The monomer–dimer gas on the square lattice with second neighbours

The infinite square lattice with second neighbours has a site at each integer (r₁,r₂). Sites that differ by (1,0) or (0,1) share a bond of type 1, and those that differ by (1,−1) or (1,1) share a bond of type 2. Dimers cover bonds, no two sharing a site, with activity 3z on type 1 and z on type 2, where z = 1. Bound the pressure p = lim (ln Z)/N per site.

Bounds are rounded outwards (lower ones down, upper ones up), and the gaps between them come from the printed numbers.

By Heilmann–Lieb the matching polynomial's roots are real, with squares x ≤ 4×15 = 60, as a path continues along bonds of total weight at most 15. So p is the mean of g(x) = ½ ln(1 + x), whose derivatives alternate in sign. By Godsil, ⟨xᵏ⟩ counts closed walks of length 2k on the tree of self-avoiding paths, each outward step weighted by its activity over z.

From any site, the paths of 1, 2, … steps weigh 16, 216, 2712, 32896, 393752, and the closed walks of 2, 4, … steps 16, 16² + 4×3×13 + 4×15 = 472, 16³ + 2×16×216 + 4×3×13² + 4×15² + 2712 = 16648, then 639224 and 25785136.
With four rings of 3 bonds per cell, of total weight 36, the mean first departs from that on the tree of all non-reversing paths at k = 3: 16864 − 6×36 = 16648.

For k = 0, 1, …, the moments mₖ = ⟨xᵏ⟩ begin 1, 16, 472, 16648, 639224, 25785136, 1074117448, 45766121984. The means of (60 − x)xᵏ begin 44, 488, 11672, 359656, 12568304, 472990712.

A Gauss, Radau or Lobatto rule replaces the spectrum by a few weighted nodes with the same moments up to order K, fixing none, one or both ends of x's range as nodes. The others are the roots of a polynomial that is orthogonal under the weight which vanishes at those ends. The rule integrates a Hermite interpolant of g, whose remainder has one sign, so rules with a node at 0 give lower bounds and the others upper bounds.
K = 1: Lobatto gives (11/15) g(0) + (4/15) g(60), so p ≥ 0.548.
   Gauss gives g(16), so p ≤ 1.417.
K = 2: Radau gives (27/59) g(0) + (32/59) g(59/2), so p ≥ 0.926.
   Radau gives (242/269) g(122/11) + (27/269) g(60) ≈ 1.1211 + 0.2063, so p ≤ 1.328.
K = 3: Lobatto gives 0.3933 g(0) + 0.56546 g(1459/61) + 0.04125 g(60) ≈ 0 + 0.9091 + 0.0848, so p ≥ 0.993.
   Gauss, from the roots of 9x² − 379x + 1816, gives 0.6626 g(5.513) + 0.3374 g(36.60) ≈ 0.621 + 0.612, so p ≤ 1.233.
K = 4: Radau, from the roots of 681x² − 37027x + 383716, gives 0.2937 g(0) + 0.4739 g(13.93) + 0.23239 g(40.437) ≈ 0 + 0.6406 + 0.4327, so p ≥ 1.073.
   Radau, from the roots of 8607x² − 316529x + 1227392, gives 0.6022 g(4.405) + 0.3807 g(32.37) + 0.01705 g(60) ≈ 0.508 + 0.668 + 0.035, so p ≤ 1.211.
K = 5: Lobatto, from the roots of 613696x² − 30241055x + 271012593, gives 0.2663 g(0) + 0.4537 g(11.78) + 0.2730 g(37.50) + 0.006989 g(60) ≈ 0 + 0.578 + 0.498 + 0.014, so p ≥ 1.090.
   Gauss, from the roots of 112716x³ − 7512411x² + 121787285x − 279234536, gives 0.48088 g(2.735) + 0.34815 g(21.21) + 0.17097 g(42.71) ≈ 0.317 + 0.540 + 0.323, so p ≤ 1.180.

Gaps are relative to the last row's midpoint, p ≈ 1.14.
K | p ≥ | p ≤ | gap/p
6 | 1.115 | 1.172 | 5.0%
7 | 1.121 | 1.160 | 3.4%
8 | 1.131 | 1.156 | 2.2%
9 | 1.133 | 1.151 | 1.6%
These rules and 9 exact moments took 0.9 s. The Mayer series begins 8 − 118 + 8324/3 − 79903 ≈ −77238, with growing terms. Over a range of z, K = 8 gives:
z | p ≥ | p ≤
1/4 | 0.6485 | 0.6505
1/2 | 0.8778 | 0.8863
1 | 1.131 | 1.156
2 | 1.399 | 1.454
4 | 1.677 | 1.772
10 | 2.051 | 2.211

The covered share of the sites is ρ = ⟨zx/(1 + zx)⟩. Its derivatives in x alternate too, and the rules without the top node are Padé approximants. These are the first few.
ρ ≤ 16z/(1 + 16z) ≤ 0.9412
ρ ≥ 32z/(2 + 59z) ≥ 0.5245
ρ ≤ (144z + 1816z²)/(9 + 379z + 1816z²) ≤ 0.8893
ρ ≥ (10896z + 271000z²)/(681 + 37027z + 383716z²) ≥ 0.6689
K = 9 gives 0.762 ≤ ρ ≤ 0.812. The Bethe approximation, which ignores rings, gives p ≈ 1.1471, and that is not excluded by the bounds.